Building the Kantorovich potential of four electrons on 9 sites of a square lattice

A finite lattice model has four electrons, at most one per site. The sites are A (1,0), B (1,1), C (0,2), D (1,2), E (0,3), F (1,3), G (2,3), H (0,4), J (1,4):

    A
    B
  C D
  E F G
  H J

The screened pair energy 120 exp(−r/5)/r is rounded to w = 98, 64, 40, 34, 22, 20, 13, 13 at squared distances r² = 1, 2, 4, 5, 9, 10, 16, 17. The mean occupations are ρ = A 0.2, B 0.4, C 0.6, D 0.6, E 0.5, F 0.6, G 0.4, H 0.3, J 0.4. A plan is a mixture of configurations (lists of occupied sites) with these means, and V is the least mean repulsion of any plan. No quantum state with these occupations has less.

The pair energies are
   B  C  D  E  F  G  H  J
A 98 34 40 20 22 20 13 13
B    64 98 34 40 34 20 22
C       98 98 64 34 40 34
D          64 98 64 34 40
E             98 40 98 64
F                98 64 98
G                   34 64
H                      98

Given any potential u on the sites, call a configuration's repulsion minus its sum of u its net energy. If c is the lowest of the 126 net energies, averaging gives V ≥ c + Σ u_i ρ_i. Start from the Hartree potential Σ_{j≠i} w_ij ρ_j, rounded: u = A 124, B 186, C 218, D 249, E 245, F 264, G 191, H 195, J 202. The lowest is ADEJ, with c = 241 − 124 − 249 − 245 − 202 = −579, so V ≥ −579 + 876 = 297.

If every lowest configuration has at most k electrons in a set S, but ρ(S) > k, raising u on S by δ gains δ(ρ(S) − k), until a fuller configuration ties. Each step scans many sets for an S with a large gain. It lists the configurations that are lowest, then one that ties with them soonest and its present net energy.
1. S = CDEFG has ρ = 2.7 but gets 2 from ADEJ. ADEG has 3 there, at 248 − 124 − 249 − 245 − 191 = −561, so δ = 18. Now u = (124, 186, 236, 267, 263, 282, 209, 195, 202), c = −615, V ≥ 309.6.
2. S = CFGJ has ρ = 2 but gets 1 from ADEG, ADEJ. BCFH has 2 there, at 292 − 186 − 236 − 282 − 195 = −607, so δ = 8. Now u = (124, 186, 244, 267, 263, 290, 217, 195, 210), c = −623, V ≥ 317.6.
3. S = CDEF has ρ = 2.3 but gets 2 from ADEG, ADEJ, BCFH. ADEF has 3 there, at 342 − 124 − 267 − 263 − 290 = −602, so δ = 21. Now u = (124, 186, 265, 288, 284, 311, 217, 195, 210), c = −665, V ≥ 323.9.
4. S = ABCDFGJ has ρ = 3.2 but gets 3 from ADEF, ADEG, ADEJ, BCFH. BCFJ has 4 there, at 322 − 186 − 265 − 311 − 210 = −650, so δ = 15. Now u = (139, 201, 280, 303, 284, 326, 232, 195, 225), c = −710, V ≥ 326.9.
5. S = CE has ρ = 1.1 but gets 1 from ADEF, ADEG, ADEJ, BCFH, BCFJ. CDEG has 2 there, at 398 − 280 − 303 − 284 − 232 = −701, so δ = 9. Now u = (139, 201, 289, 303, 293, 326, 232, 195, 225), c = −719, V ≥ 327.8.
6. S = DFGHJ has ρ = 2.3 but gets 2 from ADEF, ADEG, ADEJ, BCFH, BCFJ, CDEG. DEGJ has 3 there, at 336 − 303 − 293 − 232 − 225 = −717, so δ = 2. Now u = (139, 201, 289, 305, 293, 328, 234, 197, 227), c = −723, V ≥ 328.4.
7. S = ACDFGHJ has ρ = 3.1 but gets 3 from ADEF, ADEG, ADEJ, BCFH, BCFJ, CDEG, DEGJ. CDFH has 4 there, at 398 − 289 − 305 − 328 − 197 = −721, so δ = 2. Now u = (141, 201, 291, 307, 293, 330, 236, 199, 229), c = −729, V ≥ 328.6.

The lowest configurations can now be mixed into ρ, and such a plan attains the bound:
probability | configuration | repulsion | sum of u
0.2 | BCFH | 64 + 40 + 20 + 64 + 40 + 64 = 292 | 1021
0.2 | BCFJ | 64 + 40 + 22 + 64 + 34 + 98 = 322 | 1051
0.2 | DEGJ | 64 + 64 + 40 + 40 + 64 + 64 = 336 | 1065
0.1 | ADEF | 40 + 20 + 22 + 64 + 98 + 98 = 342 | 1071
0.1 | ADEG | 40 + 20 + 20 + 64 + 64 + 40 = 248 | 977
0.1 | CDEG | 98 + 98 + 34 + 64 + 64 + 40 = 398 | 1127
0.1 | CDFH | 98 + 64 + 40 + 98 + 34 + 64 = 398 | 1127
Hence V = 0.2·292 + 0.2·322 + 0.2·336 + 0.1·342 + 0.1·248 + 0.1·398 + 0.1·398 = 328.6, which is 109.16 below the mean field, Σ_{i<j} w_ij ρ_i ρ_j = 437.76. Relative to that 109.16, the gap was 29% initially, 10% after step 2, 1.6% after step 4 and 0.18% after step 6.

Since c doesn't depend on ρ, the same u is a tangent bound for every other density:
charge moved | tangent bound | exact | an optimal plan
0.1 from G to C | 328.6 + 0.1·55 = 334.1 | 334.1 | 0.2 BCFH + 0.2 BCFJ + 0.2 CDEG + 0.1 ADEF + 0.1 ADEJ + 0.1 CDFH + 0.1 DEGJ
0.3 from D to G | 328.6 − 0.3·71 = 307.3 | 310.6 | 0.3 BCFH + 0.3 DEGJ + 0.2 ACFG + 0.1 BEFG + 0.1 CEGJ
0.3 from J to C | 328.6 + 0.3·62 = 347.2 | 348.8 | 0.4 CDEG + 0.3 BCFH + 0.1 ACDF + 0.1 ADEF + 0.1 BCFJ
0.4 from F to D | 328.6 − 0.4·23 = 319.4 | 331 | 0.4 BDEJ + 0.3 CDGH + 0.2 ACDF + 0.1 CDEG